The mass polarization in the lowest ¹S level of Fe²²⁺, from bounds on energies

Fe²²⁺ has four electrons around a clamped point nucleus of charge Z = 26. In the continuum, H = Σᵢ(pᵢ²/2 − 26/rᵢ) + Σᵢ<ⱼ 1/rᵢⱼ hartree. The sector ¹S has spin 0, L = 0 and even parity, with multiplets at E₁ ≤ E₂ ≤ …. Enclose the mean of A = Σᵢ<ⱼ pᵢ·pⱼ in the exact state at E₁.

Bounds, including the one on the percentage change in the shift, are rounded outwards (lower ones down, upper ones up). Widths and that change come from the printed bounds.

Let E(s) be the lowest ¹S level of H + sA. Using the exact state as a trial function for it gives E(s) ≤ E₁ + s⟨A⟩. So an upper bound on E₁ and a lower bound on E(s) confine ⟨A⟩, from below if s > 0 and from above if s < 0. With 320 Gaussians exp(−Σ aᵢⱼ rᵢ·rⱼ), projected on ¹S, E₁ ≤ −805.3377. That state has ⟨A⟩ = −0.2561, which isn't a bound. A separate calculation gives E₁ ≥ −805.354 and E₂ ≥ −799.891.

With T the kinetic energy, (Σpᵢ)² ≥ 0 gives A ≥ −T, and Σ(pᵢ − pⱼ)² ≥ 0 gives A ≤ 3T. The virial theorem has ⟨T⟩ = −E₁, so for free −805.354 ≤ ⟨A⟩ ≤ 2416.062.

Temple's inequality for H + sA needs a lower bound ρ on its second level. The kinetic energy T + sA is at least (1 − s)T for s > 0, and (1 − 3|s|)T for s < 0. By dilation, −799.891 divided by the same factor will do. It sinks to −805.3377 at s = 0.0068 and s = −0.0023, which limits the steps. We reoptimize the Gaussians for each s, and use the form of the inequality that weights the residual by inverse kinetic energy, in ball arithmetic. The sixth column is the width of E(s)'s enclosure divided by the size of s.
s | ρ | E(s) ≤ | E(s) ≥ | ⟨A⟩ | width per step | seconds
−0.001 | −802.298 | −805.3378 | −805.4190 | ≤ 81.3 | 81 | 140
−0.0003 | −800.612 | −805.3376 | −805.3900 | ≤ 175 | 170 | 140
−0.0001 | −800.132 | −805.3376 | −805.3851 | ≤ 474 | 480 | 150
0.0001 | −799.971 | −805.3377 | −805.3839 | ≥ −462 | 460 | 140
0.0003 | −800.132 | −805.3378 | −805.3858 | ≥ −161 | 160 | 150
0.001 | −800.692 | −805.3383 | −805.3932 | ≥ −55.5 | 55 | 140

The best steps are 0.001 and −0.001, so −55.5 ≤ ⟨A⟩ ≤ 81.3, a width of 17% of the kinetic energy. At s = 0 the same inequality gives E₁ ≥ −805.3858, a width of only 0.048.

To first order a nucleus of mass M shifts the level by ⟨(Σpᵢ)²⟩/2M = (−E₁ + ⟨A⟩)/M. With −805.354 ≤ E₁ ≤ −805.3377, the numerator lies in [749, 887]. The sign of ⟨A⟩ isn't decided, but it changes the shift that reduced masses alone would give by at most 11%.